Ground-state bootstrap of a Kerr oscillator and one linear mode

Bosonic modes a and b have, with no cut-off on the number of quanta,
  H = a†²a² − a†a + 2b†b + 2(a†b† + ab).
Bound its lowest eigenvalue E₀ on both sides.

Bounds, including derived ones, are rounded outwards (lower ones down, upper ones up). Widths and growth factors come from the printed numbers, and keep two significant digits.

H conserves a†a − b†b. Means are taken in a ground state, averaged over all phase rotations that fix H and complex conjugation, so they are real. The equations of motion are
  [a, H] = 2a†a² − a + 2b†
  [b, H] = 2a† + 2b
Stationarity, ⟨[O, H]⟩ = 0, gives
  O = ab: 2⟨a†a²b⟩ + 2⟨a†a⟩ + ⟨ab⟩ + 2⟨b†b⟩ + 2 = 0
No operator lowers the ground energy, so ⟨O†[H, O]⟩ ≥ 0:
  O = a: −2⟨a†²a²⟩ + ⟨a†a⟩ − 2⟨ab⟩ ≥ 0
  O = a†: 2⟨a†²a²⟩ + 3⟨a†a⟩ + 2⟨ab⟩ − 1 ≥ 0
  O = b: −2⟨ab⟩ − 2⟨b†b⟩ ≥ 0
  O = b†: 2⟨ab⟩ + 2⟨b†b⟩ + 2 ≥ 0
  O = a†a: −2⟨ab⟩ ≥ 0
  O = a†b: 2⟨a†²b†a²b⟩ − 2⟨a†a²b⟩ + ⟨a†b†ab⟩ + 2⟨b†ab²⟩ − 4⟨ab⟩ − 3⟨b†b⟩ ≥ 0

A product of two consecutive integers is nonnegative, so it may be subtracted:
  H − 0.45(a†a − 1)(a†a − 2) − 0.55(a†a − 2)(a†a − 3) = 2.1a†a + 2(a†b† + ab) + 2b†b − 4.2
This equals −5.842 + Σ v†Gv, where the positive pivots of G's Gaussian elimination show that it is a sum of squares:
  v = (b, a†), G = [1.092, 0.89; 0.89, 0.734], pivots ≈ 1.1, 0.0086
    v†Gv = 0.734a†a + 0.89(a†b† + ab) + 1.092b†b + 0.734
  v = (b†, a), G = [0.908, 1.11; 1.11, 1.366], pivots ≈ 0.91, 0.0091
    v†Gv = 1.366a†a + 1.11(a†b† + ab) + 0.908b†b + 0.908
So E₀ ≥ −5.842.

By themselves, squares O†O with O above weight 2 add nothing, since their leading terms can't cancel. They count in the rows that impose both ⟨O†O⟩ ≥ 0 and ⟨O†[H, O]⟩ ≥ 0. The weights are 1 for a and 2 for b. The table has the least and greatest ⟨H⟩ that the constraints allow, for all O up to a weight, from exactly checked semidefinite duals. The width between them is relative to 1.75, the best upper bound's gain over the best coherent state, whose energy is about −2.25.

constraints | free moments | lower | upper | width | seconds
squares only | 4 | −5.80 | none | — | 0.03
both, weight 2 | 5 | −5.80 | −2.65 | 1.8 | 0.06
both, weight 3 | 9 | −4.47 | −3.08 | 0.79 | 0.1
both, weight 4 | 14 | −4.069 | −3.77 | 0.17 | 0.2
both, weight 5 | 19 | −4.030 | −3.961 | 0.039 | 0.3
both, weight 6 | 26 | −4.00092 | −3.9986 | 0.0013 | 0.9

A trial state with 30 oscillator states a mode gives E₀ ≤ −3.99999. With constraints left out at weight 6, each bound's distance from the opposite end of the best interval, [−4.00092, −3.99999], grows by the factor in brackets:

restriction | lower | upper
O above weight 2 only annihilates | −5.80 (×1900) | −2.65 (×580)
O above weight 2 has at most one creation operator | −4.059 (×63) | −3.936 (×28)
no O above weight 2 mixes modes | −4.24 (×260) | −3.29 (×310)
⟨O†[H, O]⟩ ≥ 0 only to weight 5, stationarity kept | −4.020 (×22) | −3.967 (×15)
⟨O†O⟩ only to weight 5 | −4.0098 (×11) | −3.982 (×8.2)

With ⟨H⟩ at most the trial state's energy, the constraints bound other means, beside uncertified values.

mean of | certified at weight 6 | an optimum with squares only
a†a | [1.72686, 1.72710] | 2.04
b†b | [1.7235, 1.7271] | 2.04
a†²a² | [2.27210, 2.27296] | 2.12
a†b† + ab | [−4.0001, −3.9965] | −4.98
a†b†ab | [3.9931, 4.0001] | not fixed

The best coherent state, rounded to a = −1.2 and b = 1.2, gives E₀ ≤ −2.246. On the Fock states |0, 0⟩, |1, 1⟩, |2, 2⟩, |3, 3⟩, |4, 4⟩,
  H = [0, 2, 0, 0, 0; 2, 1, 4, 0, 0; 0, 4, 4, 6, 0; 0, 0, 6, 9, 8; 0, 0, 0, 8, 16],
and the vector (−0.52, 1, −0.96, 0.6, −0.24) gives E₀ ≤ −3.88. The ratio ⟨a†²a²⟩/⟨a†a⟩² is in [0.7617, 0.7623], so the number distribution is narrower than Poisson's. The covariance of a†a and b†b is positive, in [1.010, 1.024].